Sturmian bounds for LiHeH₂⁶⁺ as a kite

Nuclei 1,2 (charge 1) are at height z = 0, 0.3 from the z axis, at azimuths 0° and 180°; nucleus 3 (charge 3) is at (0,0,0.78); nucleus 4 (charge 2) is at (0,0,−0.48). They are held fixed. An electron in ℝ³, at distances r₁, …, r₄ from them, has H = −½Δ − 1/r₁ − 1/r₂ − 3/r₃ − 2/r₄ in atomic units. We enclose its ground energy E.

Bounds are rounded outwards (lower ones down, upper ones up), and the ratios Mv/v up for E's lower bound and down for its upper one. Gaps and percentages of −E come from the printed bounds.

The point group C₂v makes the sites within {1,2} equivalent. The table gives the distances Rᵢⱼ, the potential of the other charges Zⱼ, and ⟨H⟩ (rounded up) in each nucleus's own 1s orbital. Distances, overlaps and matrices are shown rounded, but used unrounded.
site | to 1 | to 2 | to 3 | to 4 | Σ Zⱼ/Rᵢⱼ | 1s energy
1 | 0 | 0.6 | 0.836 | 0.566 | 8.79 | −5.46
3 | 0.836 | 0.836 | 0 | 1.26 | 3.98 | −8.42
4 | 0.566 | 0.566 | 1.26 | 0 | 5.91 | −7.07
Site 3 gives E ≤ −8.42, and merging all 7 units of charge gives E ≥ −24.5.

In the inner product of −½Δ + k²/2, k/rᵢ = Σₙ Pᵢₙ/n, where Pᵢₙ projects on the n² Sturmians of shell n about site i (hydrogen orbitals, all with exponent k). So H ≥ −k²/2 exactly when K = Σ ZᵢPᵢₙ/n is at most k (Birman–Schwinger). Past shell N, replacing 1/n by 1/(N+1) raises K and gives a lower bound on E, while replacing it by 0 gives an upper bound. As Σₙ Pᵢₙ = 1, either leaves a finite matrix.

For N = 1, K ≤ 3.5 + ½Σ ZᵢPᵢ₁, and that sum's nonzero eigenvalues are those of Mᵢⱼ = S(Rᵢⱼ)Zⱼ, with the overlap S(R) = (1+kR)e^(−kR). For a positive v, the top one lies between the least and greatest (Mv)ᵢ/vᵢ (Collatz–Wielandt). At k = 5.1, S(0.566) = 0.217, S(0.6) = 0.190, S(0.836) = 0.074 and S(1.26) = 0.012. Here are M, with its columns summed over equivalent sites, and a v:
M | 1,2 | 3 | 4 | v | Mv/v
1 | 1.190 | 0.222 | 0.433 | 1 | 1.847
3 | 0.148 | 3 | 0.024 | 1 | 3.173
4 | 0.433 | 0.036 | 2 | 1 | 2.470
So K ≤ 3.5 + 3.173/2 ≤ 5.1, and E ≥ −13.005.
For the upper bound, K ≥ Σ ZᵢPᵢ₁. At k = 3.3, S(0.566) = 0.443, S(0.6) = 0.411, S(0.836) = 0.238 and S(1.26) = 0.081. Here are M, with its columns summed over equivalent sites, and a v:
M | 1,2 | 3 | 4 | v | Mv/v
1 | 1.411 | 0.715 | 0.886 | 1 | 3.727
3 | 0.477 | 3 | 0.161 | 2 | 3.319
4 | 0.886 | 0.242 | 2 | 1 | 3.369
So K reaches 3.319 ≥ 3.3, and E ≤ −5.445.

More shells, with k tuned, give these bounds in interval arithmetic. Only functions invariant under C₂v are needed, as the ground state is positive.
N | functions | tail 7/(N+1) | lower | upper | gap/(−E) | time
1 | 3 | 7/2 | −12.6 | −5.6 | 77% | 20 ms
2 | 10 | 7/3 | −9.98 | −7.53 | 27% | 20 ms
3 | 24 | 7/4 | −9.38 | −8.57 | 8.9% | 20 ms
4 | 46 | 7/5 | −9.23 | −8.85 | 4.2% | 20 ms
6 | 124 | 1 | −9.13 | −8.99 | 1.5% | 30 ms
8 | 260 | 7/9 | −9.105 | −9.040 | 0.72% | 50 ms
12 | 770 | 7/13 | −9.089 | −9.065 | 0.26% | 0.5 s
16 | 1704 | 7/17 | −9.085 | −9.072 | 0.14% | 3.0 s
From N = 8 to 16 the gap falls like N^−2.3. The upper bound passes site 3's −8.42 by N = 3. An uncertified Ritz calculation in 226 Gaussians gives −9.080.

A cut only misprices the weight beyond it. Here, uncertified, are the N = 16 trial state's weights ⟨Pᵢₙ⟩ in percent, the Gaussians' ⟨1/rᵢ⟩ = −∂E/∂Zᵢ, and the same derivative of the N = 2 lower bound.
site | n=1 | 2 | 3 | 4 | 5 | n>5 | ⟨1/rᵢ⟩ | at N=2
1 | 27.4 | 38.3 | 19.2 | 6.2 | 2.8 | 6.1 | 1.69 | 1.70
3 | 59.6 | 20.4 | 12.3 | 4.7 | 1.4 | 1.6 | 2.30 | 3.52
4 | 17.2 | 24.2 | 24.5 | 15.2 | 6.2 | 12.7 | 1.33 | 1.52
So ⟨−½Δ⟩ ≈ −9.080 + 2×1.69 + 3×2.30 + 2×1.33 ≈ 3.9. Cutting only some sites from 12 shells to 2 drops the lower bound from −9.089 to −9.521 for {4} (4.8% of −E), −9.272 for {1,2} (2.0%) and −9.217 for {3} (1.4%).

Taking one nucleus away, with the others fixed, releases its repulsion less the rise in E:
removed | N | new E | repulsion lost | net energy released
1 | 12 | [−7.560, −7.531] | [8.789, 8.790] | [7.235, 7.278]
3 | 15 | [−5.2552, −5.2535] | [11.941, 11.942] | [8.109, 8.126]
4 | 15 | [−7.0108, −7.0022] | [11.828, 11.829] | [9.745, 9.768]
Losing nucleus 4 provably releases most among these.